A one-dimensional mixture of two Bose gases with contact repulsion

Spinless particles fill an infinite line, with ħ = 1, total density 1 and pair potentials λc δ(x − x′). We bound the ground-state energy per particle, E, at λ = 0.05, 0.1, 1 and 2.

Species | Density | Mass | c with A | c with B
A (boson) | 0.4 | 1 | 2 | 1
B (boson) | 0.6 | 0.5 | 1 | 4

Bounds on E and e(γ) are rounded outwards (lower ones down, upper ones up). Gaps come from the printed numbers.

A Lieb–Liniger gas of density n, inverse mass μ and coupling g has the energy density μn³e(γ)/2, with γ = g/(μn). Here e rises from γ at weak coupling to π²/3, and is enclosed from its integral equation, at the unrounded γ. The lowest state of any symmetry is bosonic, so this is a lower bound for any set of species that share μ and g. Split H into such pieces, where the μ's of those that hold a species add to at most its 1/mass, and the g's of those that hold a pair to at most its λc. The pieces' energies add to a lower bound.

λ | Piece | n | μ | g | γ | e(γ) ≥ | Energy
0.05 | AB | 1 | 0.58 | 0.05 | 0.0862 | 0.07594 | 0.022023
0.05 | A | 0.4 | 0.42 | 0.05 | 0.298 | 0.2344 | 0.003150
0.05 | B | 0.6 | 1.42 | 0.15 | 0.176 | 0.1467 | 0.022498
So E ≥ 0.04767.
0.1 | AB | 1 | 0.58 | 0.1 | 0.172 | 0.14395 | 0.041746
0.1 | A | 0.4 | 0.42 | 0.1 | 0.595 | 0.42301 | 0.005685
0.1 | B | 0.6 | 1.42 | 0.3 | 0.352 | 0.27141 | 0.041623
So E ≥ 0.08905.
1 | AB | 1 | 0.69 | 1 | 1.45 | 0.8414 | 0.2903
1 | A | 0.4 | 0.31 | 1 | 8.06 | 2.152 | 0.0213
1 | B | 0.6 | 1.31 | 3 | 3.82 | 1.545 | 0.2186
So E ≥ 0.530.
2 | AB | 1 | 0.8 | 2 | 2.50 | 1.211 | 0.4844
2 | A | 0.4 | 0.2 | 2 | 25.0 | 2.823 | 0.0181
2 | B | 0.6 | 1.2 | 6 | 8.33 | 2.177 | 0.2821
So E ≥ 0.784.

From above, a group of species shares one Lieb–Liniger wavefunction, with μ averaged over its particles and g over its pairs. Groups that overlap are independent, and add the mean field λc n n′ for each two of their species.

λ | Group | n | μ | g | γ | e(γ) ≤ | Energy
0.05 | A | 0.4 | 1 | 0.1 | 0.250 | 0.2010 | 0.006432
0.05 | B | 0.6 | 2 | 0.2 | 0.167 | 0.1396 | 0.030154
Mean field adds 0.012000, so E ≤ 0.04859.
0.1 | A | 0.4 | 1 | 0.2 | 0.500 | 0.36600 | 0.011712
0.1 | B | 0.6 | 2 | 0.4 | 0.333 | 0.25883 | 0.055907
Mean field adds 0.024000, so E ≤ 0.09162.
1 | A | 0.4 | 1 | 2 | 5.00 | 1.769 | 0.0566
1 | B | 0.6 | 2 | 4 | 3.33 | 1.436 | 0.3102
Mean field adds 0.2400, so E ≤ 0.607.
2 | A | 0.4 | 1 | 4 | 10.0 | 2.311 | 0.0740
2 | B | 0.6 | 2 | 8 | 6.67 | 2.004 | 0.4329
Mean field adds 0.4800, so E ≤ 0.987.

Method | λ = 0.05 | λ = 0.1 | λ = 1 | λ = 2
E ≥, pieces of one species (0.02 s per λ) | 0.03658 | 0.06761 | 0.366 | 0.506
E ≥, pieces of up to two species (0.02 s) | 0.04767 | 0.08905 | 0.530 | 0.784
E ≤, all independent | 0.04859 | 0.09162 | 0.607 | 0.987
E ≤, one group | 0.04997 | 0.09524 | 0.657 | 1.039
E ≤, all apart | 0.06790 | 0.12808 | 0.814 | 1.226
E ≤, best grouping | 0.04859 | 0.09162 | 0.607 | 0.987
best gap/upper bound | 1.9% | 2.8% | 13% | 21%